What an optimal P, Q and G certificate looks like

Example 1: BeO at 1.14 Å (singlet), in cc-pVDZ

BeO, with its nuclei 1.14 Å apart along z. We keep 8 electrons in 26 localized RHF/cc-pVDZ orbitals, and freeze 4 core electrons. Filled in Hartree–Fock: 1 = σ(Be–O), 2 = πx(Be–O), 3 = πy(Be–O), 4 = sp(O). Empty: 5 = sp(Be), 6 = σ*(Be–O), 7 = πx*(Be–O), 8 = πy*(Be–O). Outer (empty, and beyond the valence shells): 9–17 = s, px, py, pz, dxy, dyz, dz², dxz, dx²−y² on Be; 18–26 = s, px, py, pz, dxy, dyz, dz², dxz, dx²−y² on O.

H is the Hamiltonian in these orbitals, defined by its integrals rounded to doubles, and E₀ is its lowest singlet energy, in this finite basis and not the continuum. Energies are in millihartree, measured from the Hartree–Fock energy, rounded to −89.36836 hartree. Hartree–Fock means the solution that our iterations reach, which need not be the lowest. Bounds are proved, rounding errors included, and other numbers are only computed. The bounds are rounded outwards, and the windows between them come from the printed numbers. A solve can stop short of its optimum, usually by under 0.1 millihartree, so two solves of the same program can differ slightly.

A lower bound L comes from a semidefinite program that writes H − L as a sum of squares, plus terms that vanish at this electron number and spin. The P, Q and G conditions supply the squares O†O in which O is a sum of terms a_p a_q (P), of terms a†_p a†_q (Q), or of terms a†_p a_q and a constant (G).

An upper bound comes from a trial state, for which we try two or more choices of orbitals and starting point, suggested by a rough solve of a larger program that also has squares of cubic operators, and keep the most promising. Apart from the bound, we compute the state's second-order perturbation correction, from a random sample of its terms if there are too many to sum.

A selected-CI trial state of about 500,000 determinants in natural orbitals gives E₀ ≤ −229.4, and second-order perturbation theory would lower its energy by 0.08. P, Q and G give E₀ ≥ −266.7, so the window between the bounds is 37.3 wide.

Each condition splits into blocks by the spin of O. Singlet P has the terms b(p,q) = (a_p↑ a_q↓ + a_q↑ a_p↓)/√2 and b(p,p) = a_p↑ a_p↓, and singlet Q has their adjoints. Singlet G has e(p,q) = (a†_p↑ a_q↑ + a†_p↓ a_q↓)/√2. For a triplet block we show one spin component, which carries the weight of all three. Every term of G has its Hartree–Fock mean subtracted. A block's weight is the sum of its squared coefficients, its rank counts its orthogonal squares that weigh over 1 millihartree, and its slack is the mean of its squares in the trial state. The slacks add up to the window, apart from rounding. A spin multiplet of squares counts once in the rank, and in full in the weight.
block | rank | weight | slack
singlet P | 255 | 62000 | 9.49
triplet P | 215 | 110000 | 7.66
singlet Q | 7 | 390 | 0.87
triplet Q | 0 | under 1 | 0.00
singlet G | 80 | 39000 | 13.83
triplet G | 61 | 20000 | 5.45

Let Z be a block's Gram matrix, so that its squares sum to Σ Z_AB A†B over its terms A and B. A term's weight is Z_AA. Completing the square on A splits off Z_AA O†O, with O = Σ_B (Z_AB/Z_AA) B. The bound is tight only if O nearly annihilates the ground state. If Hartree–Fock dominates that state, O is built mostly of terms that annihilate Hartree–Fock, and uses the other terms X to cancel what correlation leaves. If X is nearly orthogonal to the rest of those, its best coefficient is about −Σ_B c_B ⟨X†B⟩/⟨X†X⟩, where the c_B are the coefficients of the terms that annihilate Hartree–Fock. Below, means are in the trial state, in thousandths.

Singlet P. Here are some of its heaviest terms.
term | orbitals | weight
b(24,24) | outer dz²(O) | 610
b(23,23) | outer dyz(O) | 590
b(22,22) | outer dxy(O) | 580
b(24,22) | outer dz²(O) and outer dxy(O) | 540
b(18,18) | outer s(O) | 500
b(15,15) | outer dz²(Be) | 440
b(23,22) | outer dyz(O) and outer dxy(O) | 400
b(25,23) | outer dxz(O) and outer dyz(O) | 390

Complete the square on b(24,24). The largest term of O that doesn't annihilate Hartree–Fock is X = b(1,1), for σ(Be–O), with ⟨X†X⟩ = 982. The largest that do are these.
term B | orbitals | coefficient | ⟨B†B⟩ | ⟨X†B⟩
b(24,24) | outer dz²(O) | 1.00 | 0.64 | −11
b(23,23) | outer dyz(O) | 0.75 | 0.55 | −10
b(25,25) | outer dxz(O) | 0.75 | 0.55 | −10
b(21,21) | outer pz(O) | 0.12 | 1.4 | −6
b(23,8) | outer dyz(O) and πy*(Be–O) | −0.09 | 0.47 | −5
b(25,7) | outer dxz(O) and πx*(Be–O) | −0.09 | 0.47 | −5
b(22,22) | outer dxy(O) | 0.09 | 0.44 | −9
b(26,26) | outer dx²−y²(O) | 0.09 | 0.44 | −9
These suggest −(−1.00·11 − 0.75·10 − 0.75·10 − 0.12·6 + 0.09·5 + 0.09·5 − 0.09·9 − 0.09·9)/982 = 0.028 for the coefficient of X, and the certificate has 0.083.
With only the terms that annihilate Hartree–Fock, ⟨O†O⟩ would be 5.5. With all its terms it is 3.4.

Complete the square on b(22,22). The largest term of O that doesn't annihilate Hartree–Fock is X = b(1,1), for σ(Be–O), with ⟨X†X⟩ = 982. The largest that do are these.
term B | orbitals | coefficient | ⟨B†B⟩ | ⟨X†B⟩
b(22,22) | outer dxy(O) | 1.00 | 0.44 | −9
b(26,26) | outer dx²−y²(O) | 0.94 | 0.44 | −9
b(25,25) | outer dxz(O) | 0.31 | 0.55 | −10
b(23,23) | outer dyz(O) | 0.31 | 0.55 | −10
b(24,24) | outer dz²(O) | 0.10 | 0.64 | −11
b(19,19) | outer px(O) | 0.09 | 0.61 | −5
These suggest −(−1.00·9 − 0.94·9 − 0.31·10 − 0.31·10 − 0.10·11 − 0.09·5)/982 = 0.026 for the coefficient of X, and the certificate has 0.076.
With only the terms that annihilate Hartree–Fock, ⟨O†O⟩ would be 4.8. With all its terms it is 3.1.

Triplet P. Here are some of its heaviest terms.
term | orbitals | weight
a26↑ a22↑ | outer dx²−y²(O) and outer dxy(O) | 1800
a24↑ a4↑ | outer dz²(O) and sp(O) | 1500
a25↑ a4↑ | outer dxz(O) and sp(O) | 1400
a24↑ a23↑ | outer dz²(O) and outer dyz(O) | 1400
a21↑ a4↑ | outer pz(O) and sp(O) | 1300
a22↑ a2↑ | outer dxy(O) and πx(Be–O) | 1200
a25↑ a2↑ | outer dxz(O) and πx(Be–O) | 1200
a18↑ a4↑ | outer s(O) and sp(O) | 970

Complete the square on a26↑ a22↑. The largest term of O that doesn't annihilate Hartree–Fock is X = a3↑ a2↑, for πy(Be–O) and πx(Be–O), with ⟨X†X⟩ = 944. The largest that do are these.
term B | orbitals | coefficient | ⟨B†B⟩ | ⟨X†B⟩
a26↑ a22↑ | outer dx²−y²(O) and outer dxy(O) | 1.00 | 0.20 | 14
a25↑ a23↑ | outer dxz(O) and outer dyz(O) | 0.50 | 0.055 | 7
a20↑ a19↑ | outer py(O) and outer px(O) | −0.13 | 0.16 | −11
a19↑ a8↑ | outer px(O) and πy*(Be–O) | 0.09 | 0.19 | 9
a20↑ a7↑ | outer py(O) and πx*(Be–O) | −0.09 | 0.19 | −9
These suggest −(1.00·14 + 0.50·7 + 0.13·11 + 0.09·9 + 0.09·9)/944 = −0.022 for the coefficient of X, and the certificate has −0.024.
With only the terms that annihilate Hartree–Fock, ⟨O†O⟩ would be 0.50. With all its terms it is 0.01.

Complete the square on a18↑ a4↑. Its largest terms are these.
term B | orbitals | coefficient | ⟨B†B⟩
a18↑ a4↑ | outer s(O) and sp(O) | 1.00 | 0.68
a19↑ a2↑ | outer px(O) and πx(Be–O) | 0.47 | 0.38
a20↑ a3↑ | outer py(O) and πy(Be–O) | 0.47 | 0.38
a21↑ a4↑ | outer pz(O) and sp(O) | 0.41 | 0.67
a18↑ a1↑ | outer s(O) and σ(Be–O) | 0.39 | 0.85
a15↑ a4↑ | outer dz²(Be) and sp(O) | −0.31 | 0.21
a25↑ a2↑ | outer dxz(O) and πx(Be–O) | −0.25 | 1.0
a23↑ a3↑ | outer dyz(O) and πy(Be–O) | −0.25 | 1.0
With only the terms that annihilate Hartree–Fock, ⟨O†O⟩ would be 0.10. With all its terms it is 0.11.

Singlet Q. Here are some of its heaviest terms.
term | orbitals | weight
b(1,1)† | σ(Be–O) | 97
b(4,4)† | sp(O) | 96
b(3,3)† | πy(Be–O) | 44
b(4,1)† | sp(O) and σ(Be–O) | 40
b(2,1)† | πx(Be–O) and σ(Be–O) | 11
b(3,1)† | πy(Be–O) and σ(Be–O) | 11

Complete the square on b(1,1)†. The largest term of O that doesn't annihilate Hartree–Fock is X = b(8,8)†, for πy*(Be–O), with ⟨X†X⟩ = 965. The largest that do are these.
term B | orbitals | coefficient | ⟨B†B⟩ | ⟨X†B⟩
b(1,1)† | σ(Be–O) | 1.00 | 2.3 | −9
b(4,4)† | sp(O) | 0.67 | 6.0 | −15
b(3,3)† | πy(Be–O) | 0.63 | 12.6 | −84
b(2,2)† | πx(Be–O) | 0.63 | 12.6 | −8
b(6,1)† | σ*(Be–O) and σ(Be–O) | −0.19 | 11.3 | 0
These suggest −(−1.00·9 − 0.67·15 − 0.63·84 − 0.63·8)/965 = 0.080 for the coefficient of X, and the certificate has 0.080.
With only the terms that annihilate Hartree–Fock, ⟨O†O⟩ would be 30.5. With all its terms it is 5.6.

Singlet G. Here are some of its heaviest terms.
term | orbitals | weight
e(4,24) | outer dz²(O) → sp(O) | 880
e(4,25) | outer dxz(O) → sp(O) | 830
e(4,21) | outer pz(O) → sp(O) | 790
e(1,18) | outer s(O) → σ(Be–O) | 760
e(2,22) | outer dxy(O) → πx(Be–O) | 710
e(2,25) | outer dxz(O) → πx(Be–O) | 690
e(4,18) | outer s(O) → sp(O) | 600
e(3,20) | outer py(O) → πy(Be–O) | 570

Complete the square on e(4,24). The largest term of O that doesn't annihilate Hartree–Fock is X = e(24,4), for sp(O) → outer dz²(O), with ⟨X†X⟩ = 977. The largest that do are these.
term B | orbitals | coefficient | ⟨B†B⟩ | ⟨X†B⟩
e(4,24) | outer dz²(O) → sp(O) | 1.00 | 2.1 | −21
e(2,25) | outer dxz(O) → πx(Be–O) | 0.75 | 1.5 | −22
e(3,23) | outer dyz(O) → πy(Be–O) | 0.75 | 1.5 | −22
e(4,21) | outer pz(O) → sp(O) | −0.24 | 8.2 | 2
e(1,24) | outer dz²(O) → σ(Be–O) | −0.20 | 0.39 | 2
e(1,4) | sp(O) → σ(Be–O) | 0.20 | 10.7 | 1
e(21,18) | outer s(O) → outer pz(O) | 0.20 | 1.7 | 0
e(1,21) | outer pz(O) → σ(Be–O) | −0.18 | 0.54 | 6
These suggest −(−1.00·21 − 0.75·22 − 0.75·22 − 0.24·2 − 0.20·2 + 0.20·1 − 0.18·6)/977 = 0.057 for the coefficient of X, and the certificate has 0.077.
With only the terms that annihilate Hartree–Fock, ⟨O†O⟩ would be 13.5. With all its terms it is 0.91.

Complete the square on e(4,18). The largest term of O that doesn't annihilate Hartree–Fock is X = e(21,4), for sp(O) → outer pz(O), with ⟨X†X⟩ = 980. The largest that do are these.
term B | orbitals | coefficient | ⟨B†B⟩ | ⟨X†B⟩
e(4,18) | outer s(O) → sp(O) | 1.00 | 1.0 | −14
e(1,18) | outer s(O) → σ(Be–O) | 0.49 | 1.0 | −15
e(4,21) | outer pz(O) → sp(O) | 0.47 | 8.2 | −35
e(2,19) | outer px(O) → πx(Be–O) | 0.46 | 5.1 | −32
e(3,20) | outer py(O) → πy(Be–O) | 0.46 | 5.1 | −32
e(2,25) | outer dxz(O) → πx(Be–O) | −0.23 | 1.5 | −2
These suggest −(−1.00·14 − 0.49·15 − 0.47·35 − 0.46·32 − 0.46·32 + 0.23·2)/980 = 0.068 for the coefficient of X, and the certificate has 0.086.
With only the terms that annihilate Hartree–Fock, ⟨O†O⟩ would be 35.1. With all its terms it is 0.41.

Triplet G. Here are some of its heaviest terms.
term | orbitals | weight
a†4↓ a24↑ | outer dz²(O) → sp(O) | 570
a†3↓ a23↑ | outer dyz(O) → πy(Be–O) | 460
a†4↓ a25↑ | outer dxz(O) → sp(O) | 440
a†3↓ a26↑ | outer dx²−y²(O) → πy(Be–O) | 410
a†1↓ a18↑ | outer s(O) → σ(Be–O) | 390
a†4↓ a21↑ | outer pz(O) → sp(O) | 360
a†4↓ a15↑ | outer dz²(Be) → sp(O) | 290
a†4↓ a18↑ | outer s(O) → sp(O) | 270

Complete the square on a†4↓ a24↑. The largest term of O that doesn't annihilate Hartree–Fock is X = a†24↓ a4↑, for sp(O) → outer dz²(O), with ⟨X†X⟩ = 976. The largest that do are these.
term B | orbitals | coefficient | ⟨B†B⟩ | ⟨X†B⟩
a†4↓ a24↑ | outer dz²(O) → sp(O) | 1.00 | 0.64 | 21
a†2↓ a25↑ | outer dxz(O) → πx(Be–O) | 0.80 | 0.43 | −3
a†3↓ a23↑ | outer dyz(O) → πy(Be–O) | 0.80 | 0.43 | −3
a†4↓ a21↑ | outer pz(O) → sp(O) | −0.30 | 2.3 | −2
a†1↓ a21↑ | outer pz(O) → σ(Be–O) | −0.26 | 0.71 | −3
a†1↓ a24↑ | outer dz²(O) → σ(Be–O) | −0.26 | 0.32 | −2
a†1↓ a12↑ | outer pz(Be) → σ(Be–O) | −0.20 | 0.26 | −1
a†4↓ a15↑ | outer dz²(Be) → sp(O) | −0.17 | 0.17 | −3
These suggest −(1.00·21 − 0.80·3 − 0.80·3 + 0.30·2 + 0.26·3 + 0.26·2 + 0.20·1 + 0.17·3)/976 = −0.019 for the coefficient of X, and the certificate has −0.030.
With only the terms that annihilate Hartree–Fock, ⟨O†O⟩ would be 2.3. With all its terms it is 0.70.

Complete the square on a†1↓ a18↑. The largest term of O that doesn't annihilate Hartree–Fock is X = a†21↓ a4↑, for sp(O) → outer pz(O), with ⟨X†X⟩ = 974. The largest that do are these.
term B | orbitals | coefficient | ⟨B†B⟩ | ⟨X†B⟩
a†1↓ a18↑ | outer s(O) → σ(Be–O) | 1.00 | 0.23 | 3
a†3↓ a20↑ | outer py(O) → πy(Be–O) | 0.51 | 1.2 | 5
a†2↓ a19↑ | outer px(O) → πx(Be–O) | 0.51 | 1.2 | 5
a†4↓ a18↑ | outer s(O) → sp(O) | 0.31 | 0.52 | 14
a†4↓ a21↑ | outer pz(O) → sp(O) | 0.29 | 2.3 | 35
a†1↓ a21↑ | outer pz(O) → σ(Be–O) | −0.22 | 0.71 | −1
a†3↓ a23↑ | outer dyz(O) → πy(Be–O) | −0.19 | 0.43 | −2
a†2↓ a25↑ | outer dxz(O) → πx(Be–O) | −0.19 | 0.43 | −2
These suggest −(1.00·3 + 0.51·5 + 0.51·5 + 0.31·14 + 0.29·35 + 0.22·1 + 0.19·2 + 0.19·2)/974 = −0.024 for the coefficient of X, and the certificate has −0.031.
With only the terms that annihilate Hartree–Fock, ⟨O†O⟩ would be 3.7. With all its terms it is 0.47.

Example 2: nitrous oxide with its N1–N2 bond stretched to 1.55 Å, in def2-SVP

The definitions and methods carry over from above, with every symbol now referring to this example.

Nitrous oxide (N₂O, SMILES [N-]=[N+]=O, with its heavy atoms numbered from the left), with its N1–N2 bond stretched from 1.11 to 1.55 Å. Its nuclei are fixed at these points, in Å:
N1 0 0 1.475
N2 0 0 −0.075
O 0 0 −1.225
We keep 16 electrons in 39 localized RHF/def2-SVP orbitals, and freeze 6 core electrons. Filled in Hartree–Fock: 1 = s(N1), 2 = σ(N1–N2), 3 = πx(N1–N2), 4 = πy(N1–N2), 5 = σ(N2–O), 6 = πx(N2–O), 7 = πy(N2–O), 8 = sp(O). Empty: 9 = σ*(N1–N2), 10 = πx*(N1–N2–O), 11 = πy*(N1–N2–O), 12 = σ*(N2–O). Outer (empty, and beyond the valence shells): 13–21 = s, px, py, pz, dxy, dyz, dz², dxz, dx²−y² on N1; 22–30 = s, px, py, pz, dxy, dyz, dz², dxz, dx²−y² on N2; 31–39 = s, px, py, pz, dxy, dyz, dz², dxz, dx²−y² on O.

Energies are in millihartree, measured from the Hartree–Fock energy, rounded to −183.30425 hartree.

A selected-CI trial state of about 1 million determinants in localized orbitals gives E₀ ≤ −608.9, and second-order perturbation theory would lower its energy by 17.3. P, Q and G give E₀ ≥ −814.0, so the window between the bounds is 205.1 wide.

block | rank | weight | slack
singlet P | 476 | 57000 | 32.64
triplet P | 366 | 110000 | 21.12
singlet Q | 27 | 2100 | 11.24
triplet Q | 7 | 460 | 2.94
singlet G | 239 | 81000 | 101.92
triplet G | 142 | 37000 | 35.11

Singlet P. Here are some of its heaviest terms.
term | orbitals | weight
b(37,37) | outer dz²(O) | 530
b(36,36) | outer dyz(O) | 520
b(28,28) | outer dz²(N2) | 460
b(39,39) | outer dx²−y²(O) | 450
b(19,19) | outer dz²(N1) | 430
b(20,20) | outer dxz(N1) | 420
b(39,37) | outer dx²−y²(O) and outer dz²(O) | 410
b(30,30) | outer dx²−y²(N2) | 390

Complete the square on b(37,37). The largest term of O that doesn't annihilate Hartree–Fock is X = b(8,8), for sp(O), with ⟨X†X⟩ = 980. The largest that do are these.
term B | orbitals | coefficient | ⟨B†B⟩ | ⟨X†B⟩
b(37,37) | outer dz²(O) | 1.00 | 0.31 | −13
b(36,36) | outer dyz(O) | 0.71 | 0.38 | −12
b(38,38) | outer dxz(O) | 0.71 | 0.38 | −12
b(12,12) | σ*(N2–O) | 0.16 | 3.7 | −15
b(28,12) | outer dz²(N2) and σ*(N2–O) | 0.15 | 0.31 | −1
b(34,34) | outer pz(O) | 0.13 | 0.49 | −18
These suggest −(−1.00·13 − 0.71·12 − 0.71·12 − 0.16·15 − 0.15·1 − 0.13·18)/980 = 0.036 for the coefficient of X, and the certificate has 0.087.
With only the terms that annihilate Hartree–Fock, ⟨O†O⟩ would be 4.2. With all its terms it is 3.3.

Complete the square on b(39,39). The largest term of O that doesn't annihilate Hartree–Fock is X = b(8,8), for sp(O), with ⟨X†X⟩ = 980. The largest that do are these.
term B | orbitals | coefficient | ⟨B†B⟩ | ⟨X†B⟩
b(39,39) | outer dx²−y²(O) | 1.00 | 0.44 | −8
b(35,35) | outer dxy(O) | 0.99 | 0.44 | −8
b(36,36) | outer dyz(O) | 0.38 | 0.38 | −12
b(38,38) | outer dxz(O) | 0.38 | 0.38 | −12
b(37,37) | outer dz²(O) | 0.14 | 0.31 | −13
b(33,33) | outer py(O) | 0.11 | 0.97 | −8
These suggest −(−1.00·8 − 0.99·8 − 0.38·12 − 0.38·12 − 0.14·13 − 0.11·8)/980 = 0.028 for the coefficient of X, and the certificate has 0.088.
With only the terms that annihilate Hartree–Fock, ⟨O†O⟩ would be 5.4. With all its terms it is 5.9.

Triplet P. Here are some of its heaviest terms.
term | orbitals | weight
a39↑ a35↑ | outer dx²−y²(O) and outer dxy(O) | 1400
a21↑ a17↑ | outer dx²−y²(N1) and outer dxy(N1) | 1300
a35↑ a6↑ | outer dxy(O) and πx(N2–O) | 1200
a38↑ a6↑ | outer dxz(O) and πx(N2–O) | 1200
a38↑ a37↑ | outer dxz(O) and outer dz²(O) | 1100
a28↑ a2↑ | outer dz²(N2) and σ(N1–N2) | 1100
a19↑ a1↑ | outer dz²(N1) and s(N1) | 1000
a19↑ a18↑ | outer dz²(N1) and outer dyz(N1) | 1000

Complete the square on a39↑ a35↑. The largest term of O that doesn't annihilate Hartree–Fock is X = a7↑ a6↑, for πy(N2–O) and πx(N2–O), with ⟨X†X⟩ = 938. The largest that do are these.
term B | orbitals | coefficient | ⟨B†B⟩ | ⟨X†B⟩
a39↑ a35↑ | outer dx²−y²(O) and outer dxy(O) | 1.00 | 0.20 | 13
a38↑ a36↑ | outer dxz(O) and outer dyz(O) | 0.48 | 0.044 | 6
a33↑ a32↑ | outer py(O) and outer px(O) | −0.15 | 0.27 | −14
a36↑ a10↑ | outer dyz(O) and πx*(N1–N2–O) | 0.04 | 0.15 | 2
a38↑ a11↑ | outer dxz(O) and πy*(N1–N2–O) | −0.04 | 0.15 | −2
a33↑ a10↑ | outer py(O) and πx*(N1–N2–O) | 0.04 | 0.51 | 9
a32↑ a11↑ | outer px(O) and πy*(N1–N2–O) | −0.04 | 0.51 | −9
These suggest −(1.00·13 + 0.48·6 + 0.15·14 + 0.04·2 + 0.04·2 + 0.04·9 + 0.04·9)/938 = −0.020 for the coefficient of X, and the certificate has −0.026.
With only the terms that annihilate Hartree–Fock, ⟨O†O⟩ would be 0.46. With all its terms it is 0.05.

Complete the square on a19↑ a18↑. The largest term of O that doesn't annihilate Hartree–Fock is X = a4↑ a2↑, for πy(N1–N2) and σ(N1–N2), with ⟨X†X⟩ = 888. The largest that do are these.
term B | orbitals | coefficient | ⟨B†B⟩ | ⟨X†B⟩
a19↑ a18↑ | outer dz²(N1) and outer dyz(N1) | 1.00 | 0.048 | −5
a20↑ a17↑ | outer dxz(N1) and outer dxy(N1) | 0.50 | 0.018 | −3
a21↑ a18↑ | outer dx²−y²(N1) and outer dyz(N1) | 0.50 | 0.018 | −3
a16↑ a15↑ | outer pz(N1) and outer py(N1) | 0.17 | 0.077 | −5
a15↑ a9↑ | outer py(N1) and σ*(N1–N2) | −0.15 | 0.15 | 5
a18↑ a9↑ | outer dyz(N1) and σ*(N1–N2) | 0.12 | 0.14 | −1
a11↑ a9↑ | πy*(N1–N2–O) and σ*(N1–N2) | 0.07 | 6.3 | −37
a18↑ a1↑ | outer dyz(N1) and s(N1) | 0.06 | 1.0 | 0
These suggest −(−1.00·5 − 0.50·3 − 0.50·3 − 0.17·5 − 0.15·5 − 0.12·1 − 0.07·37)/888 = 0.014 for the coefficient of X, and the certificate has 0.016.
With only the terms that annihilate Hartree–Fock, ⟨O†O⟩ would be 0.21. With all its terms it is 0.08.

Singlet Q. Here are some of its heaviest terms.
term | orbitals | weight
b(5,5)† | σ(N2–O) | 300
b(8,8)† | sp(O) | 210
b(2,2)† | σ(N1–N2) | 130
b(1,1)† | s(N1) | 130
b(7,5)† | πy(N2–O) and σ(N2–O) | 120
b(6,6)† | πx(N2–O) | 110
b(8,7)† | sp(O) and πy(N2–O) | 91
b(7,6)† | πy(N2–O) and πx(N2–O) | 78

Complete the square on b(5,5)†. The largest term of O that doesn't annihilate Hartree–Fock is X = b(12,12)†, for σ*(N2–O), with ⟨X†X⟩ = 975. The largest that do are these.
term B | orbitals | coefficient | ⟨B†B⟩ | ⟨X†B⟩
b(5,5)† | σ(N2–O) | 1.00 | 3.9 | −48
b(6,6)† | πx(N2–O) | 0.14 | 11.5 | −15
b(7,7)† | πy(N2–O) | 0.14 | 11.5 | −15
b(5,1)† | σ(N2–O) and s(N1) | 0.06 | 0.31 | −4
b(12,8)† | σ*(N2–O) and sp(O) | −0.05 | 11.9 | 1
b(12,2)† | σ*(N2–O) and σ(N1–N2) | 0.04 | 34.6 | 2
b(8,8)† | sp(O) | 0.04 | 4.2 | −15
b(2,2)† | σ(N1–N2) | 0.04 | 7.6 | −10
These suggest −(−1.00·48 − 0.14·15 − 0.14·15 − 0.06·4 − 0.05·1 + 0.04·2 − 0.04·15 − 0.04·10)/975 = 0.055 for the coefficient of X, and the certificate has 0.074.
With only the terms that annihilate Hartree–Fock, ⟨O†O⟩ would be 6.2. With all its terms it is 3.6.

Triplet Q. Here are some of its heaviest terms.
term | orbitals | weight
a†12↑ a†5↑ | σ*(N2–O) and σ(N2–O) | 75
a†9↑ a†2↑ | σ*(N1–N2) and σ(N1–N2) | 62
a†10↑ a†6↑ | πx*(N1–N2–O) and πx(N2–O) | 56
a†10↑ a†5↑ | πx*(N1–N2–O) and σ(N2–O) | 21
a†10↑ a†2↑ | πx*(N1–N2–O) and σ(N1–N2) | 13
a†7↑ a†6↑ | πy(N2–O) and πx(N2–O) | 11
a†10↑ a†3↑ | πx*(N1–N2–O) and πx(N1–N2) | 10

Complete the square on a†12↑ a†5↑. The largest term of O that doesn't annihilate Hartree–Fock is X = a†12↑ a†9↑, for σ*(N2–O) and σ*(N1–N2), with ⟨X†X⟩ = 948. The largest that do are these.
term B | orbitals | coefficient | ⟨B†B⟩ | ⟨X†B⟩
a†12↑ a†5↑ | σ*(N2–O) and σ(N2–O) | 1.00 | 6.8 | 21
a†11↑ a†7↑ | πy*(N1–N2–O) and πy(N2–O) | −0.70 | 9.6 | 0
a†10↑ a†6↑ | πx*(N1–N2–O) and πx(N2–O) | −0.70 | 9.6 | 0
a†9↑ a†5↑ | σ*(N1–N2) and σ(N2–O) | −0.28 | 12.8 | −7
a†11↑ a†4↑ | πy*(N1–N2–O) and πy(N1–N2) | −0.21 | 15.0 | 0
a†10↑ a†3↑ | πx*(N1–N2–O) and πx(N1–N2) | −0.21 | 15.0 | 0
These suggest −(1.00·21 + 0.28·7)/948 = −0.024 for the coefficient of X, and the certificate has −0.024.
With only the terms that annihilate Hartree–Fock, ⟨O†O⟩ would be 12.5. With all its terms it is 12.4.

Singlet G. Here are some of its heaviest terms.
term | orbitals | weight
e(5,12) | σ*(N2–O) → σ(N2–O) | 860
e(5,37) | outer dz²(O) → σ(N2–O) | 810
e(5,28) | outer dz²(N2) → σ(N2–O) | 750
e(8,37) | outer dz²(O) → sp(O) | 750
e(7,35) | outer dxy(O) → πy(N2–O) | 740
e(2,28) | outer dz²(N2) → σ(N1–N2) | 720
e(6,38) | outer dxz(O) → πx(N2–O) | 720
e(8,31) | outer s(O) → sp(O) | 630

Complete the square on e(5,12). The largest term of O that doesn't annihilate Hartree–Fock is X = e(11,7), for πy(N2–O) → πy*(N1–N2–O), with ⟨X†X⟩ = 902. The largest that do are these.
term B | orbitals | coefficient | ⟨B†B⟩ | ⟨X†B⟩
e(5,12) | σ*(N2–O) → σ(N2–O) | 1.00 | 13.7 | 57
e(5,28) | outer dz²(N2) → σ(N2–O) | 0.42 | 0.64 | 1
e(5,37) | outer dz²(O) → σ(N2–O) | −0.41 | 0.77 | 0
e(8,8) | sp(O) | −0.32 | 16.1 | −1
e(6,10) | πx*(N1–N2–O) → πx(N2–O) | −0.28 | 34.0 | −95
e(7,11) | πy*(N1–N2–O) → πy(N2–O) | −0.28 | 34.0 | −76
e(12,28) | outer dz²(N2) → σ*(N2–O) | −0.26 | 1.4 | 0
e(37,37) | outer dz²(O) | −0.26 | 1.7 | 0
These suggest −(1.00·57 + 0.42·1 + 0.32·1 + 0.28·95 + 0.28·76)/902 = −0.117 for the coefficient of X, and the certificate has −0.163.
With only the terms that annihilate Hartree–Fock, ⟨O†O⟩ would be 74.0. With all its terms it is 5.9.

Complete the square on e(2,28). The largest term of O that doesn't annihilate Hartree–Fock is X = e(28,2), for σ(N1–N2) → outer dz²(N2), with ⟨X†X⟩ = 965. The largest that do are these.
term B | orbitals | coefficient | ⟨B†B⟩ | ⟨X†B⟩
e(2,28) | outer dz²(N2) → σ(N1–N2) | 1.00 | 0.74 | −11
e(4,27) | outer dyz(N2) → πy(N1–N2) | 0.37 | 0.98 | −7
e(3,29) | outer dxz(N2) → πx(N1–N2) | 0.37 | 0.98 | −7
e(2,25) | outer pz(N2) → σ(N1–N2) | −0.26 | 0.63 | 2
e(7,27) | outer dyz(N2) → πy(N2–O) | 0.25 | 0.94 | −5
e(6,29) | outer dxz(N2) → πx(N2–O) | 0.25 | 0.94 | −5
These suggest −(−1.00·11 − 0.37·7 − 0.37·7 − 0.26·2 − 0.25·5 − 0.25·5)/965 = 0.020 for the coefficient of X, and the certificate has 0.046.
With only the terms that annihilate Hartree–Fock, ⟨O†O⟩ would be 4.7. With all its terms it is 2.4.

Triplet G. Here are some of its heaviest terms.
term | orbitals | weight
a†1↓ a19↑ | outer dz²(N1) → s(N1) | 680
a†1↓ a21↑ | outer dx²−y²(N1) → s(N1) | 630
a†8↓ a37↑ | outer dz²(O) → sp(O) | 610
a†1↓ a20↑ | outer dxz(N1) → s(N1) | 500
a†6↓ a35↑ | outer dxy(O) → πx(N2–O) | 490
a†2↓ a28↑ | outer dz²(N2) → σ(N1–N2) | 470
a†6↓ a38↑ | outer dxz(O) → πx(N2–O) | 440
a†5↓ a28↑ | outer dz²(N2) → σ(N2–O) | 410

Complete the square on a†1↓ a19↑. The largest term of O that doesn't annihilate Hartree–Fock is X = a†9↓ a1↑, for s(N1) → σ*(N1–N2), with ⟨X†X⟩ = 948. The largest that do are these.
term B | orbitals | coefficient | ⟨B†B⟩ | ⟨X†B⟩
a†1↓ a19↑ | outer dz²(N1) → s(N1) | 1.00 | 0.62 | −11
a†4↓ a18↑ | outer dyz(N1) → πy(N1–N2) | 0.20 | 0.36 | −9
a†3↓ a20↑ | outer dxz(N1) → πx(N1–N2) | 0.20 | 0.36 | −9
a†1↓ a16↑ | outer pz(N1) → s(N1) | −0.15 | 0.44 | 3
a†1↓ a28↑ | outer dz²(N2) → s(N1) | −0.15 | 0.041 | 0
a†9↓ a19↑ | outer dz²(N1) → σ*(N1–N2) | −0.12 | 0.93 | 4
These suggest −(−1.00·11 − 0.20·9 − 0.20·9 − 0.15·3 − 0.12·4)/948 = 0.016 for the coefficient of X, and the certificate has 0.028.
With only the terms that annihilate Hartree–Fock, ⟨O†O⟩ would be 1.0. With all its terms it is 0.48.

Complete the square on a†6↓ a35↑. The largest term of O that doesn't annihilate Hartree–Fock is X = a†11↓ a8↑, for sp(O) → πy*(N1–N2–O), with ⟨X†X⟩ = 891. The largest that do are these.
term B | orbitals | coefficient | ⟨B†B⟩ | ⟨X†B⟩
a†6↓ a35↑ | outer dxy(O) → πx(N2–O) | 1.00 | 0.37 | 5
a†7↓ a39↑ | outer dx²−y²(O) → πy(N2–O) | −1.00 | 0.37 | −5
a†5↓ a36↑ | outer dyz(O) → σ(N2–O) | 0.53 | 0.19 | 1
a†8↓ a36↑ | outer dyz(O) → sp(O) | −0.51 | 0.46 | −9
a†7↓ a37↑ | outer dz²(O) → πy(N2–O) | −0.38 | 0.20 | −1
a†10↓ a35↑ | outer dxy(O) → πx*(N1–N2–O) | 0.24 | 1.4 | 0
These suggest −(1.00·5 + 1.00·5 + 0.53·1 + 0.51·9 + 0.38·1)/891 = −0.017 for the coefficient of X, and the certificate has −0.050.
With only the terms that annihilate Hartree–Fock, ⟨O†O⟩ would be 2.4. With all its terms it is 2.2.